Bounds on the magnetization curve of the spin-1/2 Heisenberg antiferromagnet on a bond-depleted square lattice, J = (1, 1/3, 1/2)

Spins 1/2 sit on an infinite square lattice with 1/6 of its bonds removed. Its 2D cell has three sites (A, B1, B2), and B1(1,0) is B1 shifted by (1,0) cells. Each cell's five bonds form three symmetry classes:
class 1, J₁ = 1: A–B1, A–B2 (making three-site paths)
class 2, J₂ = 1/3: A–B1(1,0), A–B2(−1,0) (making three-site paths)
class 3, J₃ = 1/2: B1–B2(−1,1) (making dimers)
H = Σ J Sᵢ·Sⱼ − h Σ Sᶻᵢ counts each bond once, with ħ = 1. Bound the ground-state energy per site e at every h ≥ 0, and the field h* at which all spins become polarized.

Decimal bounds and ranges are rounded outwards (lower ends down, upper ends up). Gaps and the trial energy's size come from the rounded bounds.

Let c₁, c₂, c₃ be the mean of ⟨S·S⟩ over each class, and m that of ⟨Sᶻ⟩, which by site letter is m = (1/3)m(A) + (2/3)m(B). Then e = (2/3)c₁ + (2/9)c₂ + (1/6)c₃ − hm. A piece with total spin T has Tᶻ ≤ T, so any rising line under its levels, plotted against T, is an operator inequality in Tᶻ. Averaged over the piece's symmetry copies, it holds for these means in any state. S₁, S₂, … are a piece's spins as listed, and a sum of spins shares its letter with its quantum number.

The bond A–B1 has levels −3/4, 1/4 at T = 0, 1, so c₁ ≥ max[−3/4, m(A) + m(B) − 3/4].
The bond A–B1(1,0) likewise gives c₂ ≥ max[−3/4, m(A) + m(B) − 3/4].
The bond B1–B2(−1,1) likewise gives c₃ ≥ max[−3/4, 2m(B) − 3/4].
(a) On the three-arm star {A, B1, B2, B1(1,0)}, K = S₂+S₃+S₄ and T = S₁+K give S₁·K = (1/2)T(T+1) − (1/2)K(K+1) − 3/8. Its lowest level for each T is −3/4, −5/4, 3/4 at T = 0, 1, 2, and Tᶻ averages to m(A) + 3m(B). So
  2c₁ + c₂ ≥ max[−5/4, 2m(A) + 6m(B) − 13/4].
(b) On the two-arm star {A, B1, B2}, K = S₂+S₃ and T = S₁+K give S₁·K = (1/2)T(T+1) − (1/2)K(K+1) − 3/8. Its lowest level for each T is −1, 1/2 at T = 1/2, 3/2, and Tᶻ averages to m(A) + 2m(B). So
  2c₁ ≥ max[−1, (3/2)m(A) + 3m(B) − 7/4].
(c) On the square {A, A(1,0), B2, B1(1,0)} (opposite corners first), K = S₁+S₂, L = S₃+S₄ and T = K+L give K·L = (1/2)T(T+1) − (1/2)L(L+1) − (1/2)K(K+1). Its lowest level for each T is −2, −1, 1 at T = 0, 1, 2, and Tᶻ averages to 2m(A) + 2m(B). So
  2c₁ + 2c₂ ≥ max[−2, 2m(A) + 2m(B) − 2, 4m(A) + 4m(B) − 3].
(d) The two-arm star {B1, A, B2(−1,1)} has the levels of (b), and Tᶻ averages to m(A) + 2m(B). So
  c₁ + c₃ ≥ max[−1, (3/2)m(A) + 3m(B) − 7/4].

Minimizing e under these, with c₁ ≤ 1/4, c₂ ≤ 1/4, c₃ ≤ 1/4, |m(A)| ≤ 1/2 and |m(B)| ≤ 1/2, gives a broken line:
h | optimal c₁, c₂, c₃ | optimal m(A), m(B) | e ≥
0 to 1 | −1/2, −1/4, −1/2 | 1/8, 1/8 | −17/36 − (1/8)h
1 to 7/4 | −1/2, −1/4, −1/4 | 0, 1/4 | −31/72 − (1/6)h
7/4 to 9/4 | −1/4, −1/4, −1/12 | 1/6, 1/3 | −17/72 − (5/18)h
above 9/4 | 1/4, 1/4, 1/4 | 1/2, 1/2 | 19/72 − (1/2)h
As e is concave in h, and its slope is at least −1/2, only the corners need proof, each by a positive combination of the inequalities:
  h = 0: e = (2/9)(2c₁ + c₂) + (1/18)c₁ + (1/6)(c₁ + c₃) ≥ −5/18 − 1/36 − 1/6 = −17/36
  h = 1: e = (5/18)(c₁ − m(A) − m(B)) + (1/6)(c₃ − 2m(B)) + (1/6)(2c₁ + c₂) + (1/18)(c₁ + c₂ − m(A) − m(B)) ≥ −5/24 − 1/8 − 5/24 − 1/18 = −43/72
  h = 7/4: e = (1/9)(c₁ − m(A) − m(B)) + (1/6)(c₃ − 2m(B)) + (1/12)(4c₁ − 3m(A) − 6m(B)) + (2/9)(c₁ + c₂ − m(A) − m(B)) ≥ −1/12 − 1/8 − 7/24 − 2/9 = −13/18
  h = 9/4: e = (1/9)(c₁ − m(A) − m(B)) + (2/9)(c₂ − m(A) − m(B)) + (1/6)(c₃ − 2m(B)) + (5/36)(4c₁ − 3m(A) − 6m(B)) ≥ −1/12 − 1/6 − 1/8 − 35/72 = −31/36

Trial states give upper bounds. In the cone state the spins have azimuth 0° at A, 180° at B1, 180° at B2, advancing by 0° and 180° per cell along the axes, and one polar angle θ. So e ≤ −(19/72) sin²θ + (19/72) cos²θ − (1/2)h cos θ, which is least at cos θ = (9/19)h, up to 1.
State 1 has all spins up: c₁ = 1/4, c₂ = 1/4, c₃ = 1/4 and m = 1/2, so e ≤ 19/72 − (1/2)h.

The pieces are added one at a time below. Gaps are relative to 0.263, the size of the trial energy at h = 0. The last column is what the inequalities allow once e is at most the trial energy, before that is rounded.
h | e ≥ from bonds | with (a) | with (b) | with (c) | with (d) | e ≤ | gap | m over its saturated value
0 | −0.792 | −0.570 | −0.514 | −0.514 | −0.473 | −0.263 (cone) | 80% | ≤ 0.53
0.5 | −0.792 | −0.570 | −0.556 | −0.556 | −0.535 | −0.293 (cone) | 92% | ≤ 0.65
1 | −0.792 | −0.607 | −0.607 | −0.598 | −0.598 | −0.382 (cone) | 82% | ≤ 0.77
1.5 | −0.875 | −0.718 | −0.709 | −0.681 | −0.681 | −0.530 (cone) | 57% | 0.07 to 0.89
2 | −0.959 | −0.829 | −0.811 | −0.792 | −0.792 | −0.737 (cone) | 21% | 0.28 to 0.99

Above h = 9/4 the lower bound equals the polarized state's energy, so h* ≤ 9/4. The cone is lower than that state up to h = 19/9. Small tilts εu, with u = 3, −2, −2 on A, B1, B2 and reversed with each step along the second axis, do better. As Σ(uᵢ − uⱼ)² is 50, 50 and 16 by class, they change a cell's energy by ε²/2 times hΣSᵢuᵢ² − ΣJSᵢSⱼ(uᵢ − uⱼ)² = (17/2)h − 56/3, which is negative for h < 112/51. So 2.196 ≤ h* ≤ 2.250.